⁸¹Zr in the p1/2–g9/2 shell model with pairing and quadrupole forces

⁸¹Zr is modelled as two protons and three neutrons outside an inert ⁷⁶Sr core, in the finite basis of the orbits 1p1/2 and 0g9/2 at ε = 0 and 0.9 MeV. They interact only through isovector pairing of time-reversed states, with G = 0.15 MeV (so that a J = 0 pair in one orbit gains (j + ½)G), and the force −0.025 MeV·(r₁r₂/b²)² P₂(cos θ₁₂) between distinct nucleons, for oscillator orbitals of length b. Bound the ground-state energy E, the lowest of 1,028 levels.

After allowing for any numerical error, bounds are rounded outwards (lower ones down, upper ones up). Gaps come from the printed numbers.

Diagonal elements of the interaction V, in MeV:
p1/2–p1/2, J = 0, 1: −0.15, 0
p1/2–g9/2, J = 4, 5: 0, 0 (T = 0) and 0, 0 (T = 1)
g9/2–g9/2, J = 0…9: −0.93, −0.16, −0.12, −0.06, −0.003, 0.05, 0.09, 0.09, 0.03, −0.10
Between J = 0 pairs in p1/2, g9/2, V ≈ [−0.15, −0.34; −0.34, −0.93].

Average over all determinants of protons (p1/2)², neutrons (p1/2)² (g9/2)¹. Pair counts times means of the unrounded V, isospin 0 then 1, are 3·0 + 3·(−0.150) for p1/2–p1/2, with a mean of 0 for the other 4 pairs. With Σε = 0.9, this centroid, which E can't exceed, is about 0.45.

H is the sum over 10 pairs of V + (ε₁ + ε₂)/4, whose lowest eigenvalues, with their (J, T), are at least −0.692 (0⁺, 1), −0.001 (1⁺, 0), 0.057 (0⁺, 1) and 0.224 (4⁻, 0). So E ≥ 10·(−0.692) ≥ −6.92. By Sasaki's bound one pair state holds at most (5 − 1)/2 = 2 pairs, so filling the multiplets gives E ≥ 6·(−0.692) + 4·(−0.001) ≥ −4.16.

Minimizing ⟨H⟩ over two-body density matrices that obey necessary conditions gives a lower bound. Coupled to good angular momentum, the matrix has 18 entries, with ⟨T²⟩ ≥ 3/4. D, Q and G require ⟨O†O⟩ ≥ 0 for O = aa, a†a† and a†a, and T1 and T2 require ⟨O†O + OO†⟩ ≥ 0 for a†a†a† and a†a†a, in blocks labelled by the rank, parity and isospin of O. Where a row's optimum clearly violates a block not yet imposed, one is named.
conditions | blocks, largest size | E ≥ | gap | violated eigenvalue | time
D | 14, 2 | −6.92 | 675% | G(1⁺, 0): −1.0 | 8 ms
DQ | 28, 2 | −6.92 | 675% | G(1⁺, 0): −1.0 | 10 ms
DG | 38, 2 | −0.37 | 57% | T2(1/2⁻, 3/2): −0.039 | 20 ms
DQG | 52, 2 | −0.37 | 57% | T2(1/2⁻, 3/2): −0.039 | 20 ms
+T1 | 93, 5 | −0.37 | 57% | T2(1/2⁻, 3/2): −0.039 | 40 ms
+T2 | 140, 16 | −0.31 | 51% | – | 0.1 s
From above, Hartree–Fock (60 ms) gives 0.46 and diagonalization in the better parity sector (541 states, 20 ms) gives 0.23. So −0.31 ≤ E ≤ 0.23 MeV, with the lower bound from the +T2 row, whose own certificate isn't printed. Gaps to that upper bound are shares of 1.06 MeV, the depth of V's lowest eigenvalue.

In the trial state, the DQG certificate's squares make up its gap of 0.60 MeV (G 96%, D 4%). Of its 24 G blocks, these matter most. Listed, from unrounded values, are the lowest eigenvalue at the DQ optimum, the MeV lost if the block is dropped, its squares' value in the trial state, and the main transitions in its leading square.
block | eigenvalue | loss | value | transitions
(1⁺, 0) | −1.04 | 0.27 | 0.06 | 100% g9/2→g9/2
(5⁻, 0) | −0.74 | 0.27 | 0.02 | 96% g9/2→p1/2, 4% p1/2→g9/2
(4⁻, 0) | −0.74 | 0.23 | 0.02 | 96% g9/2→p1/2, 4% p1/2→g9/2
(9⁺, 0) | −0.54 | 0.063 | 0.19 | 100% g9/2→g9/2

The orbits' occupations (uncertified), and the number of pairs in the fullest J = 0 isotriplet, with I the total spin:
optimum | p1/2 | g9/2 | pairs | ⟨I²⟩
DQ | 1.39 | 3.61 | 10.00 | −271.3
DQG | 3.66 | 1.34 | 3.00 | 0.0
+T1 | 3.66 | 1.34 | 3.00 | 0.0
+T2 | 3.44 | 1.56 | 2.81 | 0.1
Hartree–Fock | 4.00 | 1.00 | 3.00 | 24.8
diagonalization | 3.70 | 1.30 | 2.84 | 24.8
The +T2 optimum is still no state, as an odd number of nucleons has ⟨I²⟩ ≥ 3/4.

The lowest level of each of these spins, with the same H, has these two lower bounds and upper bound:
I | DQG | +T2 | E ≤
1/2 | −0.36 | −0.31 | 0.51
3/2 | −0.36 | −0.30 | 1.30
5/2 | −0.34 | −0.26 | 1.30
7/2 | −0.32 | −0.21 | 1.42
9/2 | −0.28 | −0.13 | 0.23
11/2 | −0.24 | −0.03 | 1.51
13/2 | −0.16 | 0.09 | 1.51
These figures can't order I = 1/2, 3/2, 5/2, 7/2, 11/2 or 13/2 against I = 9/2.